TM gap above band 4 of a square photonic crystal of round rods, with plane group p4

Light in the plane of an infinite crystal obeys −∇²E = (2πν)² εE, for the field perpendicular to the plane, where ν is 1 over the vacuum wavelength. The cell is spanned by perpendicular vectors of length 1. With centres in fractional coordinates, ε = 12 in discs of radius 0.07 centred at (0.1, 0.35), (0.35, 0.9), (0.65, 0.1) and (0.9, 0.65); and ε = 2 elsewhere. Bound max ν₄(k) and min ν₅(k) over the Brillouin zone.

Bounds, including that on |k|, are rounded outwards (lower ones down, upper ones up). So are the percentages that bound gap/midgap, which come from the printed bounds on ν.

Wave vectors are listed in the reciprocal basis, so exp(2πi G·r) is periodic for integers G = (h, j), and |G|² = h² + j². The discs fill f = 4×π×0.07² ≈ 0.06158 of the cell. So ε has mean 2.616 and Fourier coefficients 10 × f F S, where F = 2J₁(x)/x at x = 2π|G| × radius, and S is the mean of exp(−2πi G·r) over the centres. These are the first few, with each entry calculated from unrounded values:

G | G² | x | F | S | coefficient
(1, 0) | 1 | 0.44 | 0.976 | 0.111 | 0.066
(1, 1) | 2 | 0.62 | 0.952 | −0.476 | −0.279
(2, 0) | 4 | 0.88 | 0.906 | 0 | 0
(2, 1) | 5 | 0.98 | 0.884 | −0.880 | −0.479
(1, 2) | 5 | 0.98 | 0.884 | 0.448 | 0.244
(2, 2) | 8 | 1.24 | 0.819 | −0.095 | −0.048
(3, 0) | 9 | 1.32 | 0.798 | 0.321 | 0.158

Write [g] for a function's matrix in the kept plane waves. Ritz's method, with [ε], gives upper bounds. By Cauchy–Schwarz, multiplication by a positive g is at least the operator that is [1/g]⁻¹ on those waves and 0 on the rest. Apply that to g = c − ε, with a constant c > 12. The omitted waves then decouple and see ε = c. So replacing [ε] by c − [1/g]⁻¹ gives lower bounds, so long as each omitted wave has |k + G|² ≥ cν².

Symmetry and time reversal leave 1/4 of the zone, a triangle with corners Γ = (0, 0), M = (1/2, 1/2) and M′ = (1/2, −1/2). There |k| ≤ 0.7072, so c = (least omitted |G| − 0.7072)²/0.8², rounded down, serves up to ν = 0.8. Where a coarse search puts the edges:

waves | next G² | c | ν₄ at X = (1/2, 0) | ν₅ at Γ | time
13 | 5 | 3.65 | ≤ 0.635, no lower bound | ≤ 0.698, no lower bound | 3 ms
45 | 16 | 16.9 | [0.544, 0.612] | [0.682, 0.696] | 9 ms
137 | 45 | 56.2 | [0.5977, 0.6031] | [0.69350, 0.69448] | 33 ms
349 | 113 | 153 | [0.6011, 0.6025] | [0.69411, 0.69430] | 0.3 s

With 349 waves, the symmetry points and corners have:

k | vacuum ν² | ν₄ | ν₅
Γ | 0, 1 (×4) | [0.572, 0.574] | [0.694, 0.695]
X = (1/2, 0) | 1/4 (×2), 5/4 (×4) | [0.601, 0.603] | [0.710, 0.711]
M | 1/2 (×4), 5/2 (×8) | [0.466, 0.468] | [0.749, 0.751]

The quadratic form is convex in k. So on a triangle, the top Ritz value in the centre's four lowest states is greatest at a corner, and bounds ν₄ from above. Five triangles give ν₄ ≤ 0.6529:

corners | its ν there
Γ, (1/4, 1/4), (1/2, 0) | 0.6153, 0.6291, 0.6264
Γ, (1/2, 0), (1/4, −1/4) | 0.6171, 0.6343, 0.6260
(1/4, −1/4), (1/2, 0), M′ | 0.6063, 0.6529, 0.4828
(1/4, 1/4), (1/2, 1/4), (1/2, 0) | 0.6016, 0.5546, 0.6347
(1/4, 1/4), M, (1/2, 1/4) | 0.6158, 0.4716, 0.5487

For ν₅, take the lower-bound form, replace it by its tangent in k at the centre, and add a large penalty, of rank four, on its own four lowest states there. The least eigenvalue is then at most ν₅², and concave in k, so it's least at a corner. Five triangles give ν₅ ≥ 0.6460:

corners | its ν there
Γ, (1/4, 0), (1/4, −1/4) | 0.6622, 0.7085, 0.7028
Γ, (1/4, 1/4), (1/2, 0) | 0.6460, 0.6991, 0.6864
(1/4, −1/4), (1/2, 0), M′ | 0.7166, 0.6595, 0.7298
(1/4, 0), (1/2, 0), (1/4, −1/4) | 0.7109, 0.6840, 0.7113
(1/4, 1/4), M, (1/2, 0) | 0.7170, 0.7293, 0.6634

Now bisect the worst cell repeatedly, each half keeping its parent's bound if that is better.

triangles | max ν₄ ≤ | min ν₅ ≥ | gap/midgap ≥ | time
1 + 1 | 0.7638 | 0.4679 | not proved | 88 ms
5 + 5 | 0.6529 | 0.6460 | not proved | 0.5 s
20 + 20 | 0.6158 | 0.6911 | 11.5% | 2.1 s
80 + 80 | 0.6082 | 0.6941 | 13.1% | 9.2 s
240 + 80 | 0.6077 | 0.6941 | 13.2% | 13 s

So 0.6077 < ν < 0.6941 has no TM mode. Conversely ν₄ ≥ 0.6060 at (1/4, 1/8) and ν₅ ≤ 0.6943 at Γ, which encloses both edges and limits the ratio to 13.6%. Before rounding, the cutoff's uncertainty in those two levels makes up 85% of the enclosures' combined width. Those two Ritz states hold 65% and 5.5% of their electric energy where ε = 12.

TE modes fill this gap: band 4 runs from below 0.488 at M to above 0.729 at X = (1/2, 0).

With 145 waves and other sizes:

radius | max ν₄ | min ν₅
0.055 | [0.658, 0.672] | [0.699, 0.701]
0.065 | [0.618, 0.629] | [0.695, 0.697]
0.075 | [0.582, 0.591] | [0.690, 0.692]
0.085 | [0.550, 0.559] | [0.680, 0.687]

Raising ε anywhere lowers every frequency, so 0.672 < ν < 0.68 stays free of TM modes even if each radius errs independently by up to 0.015.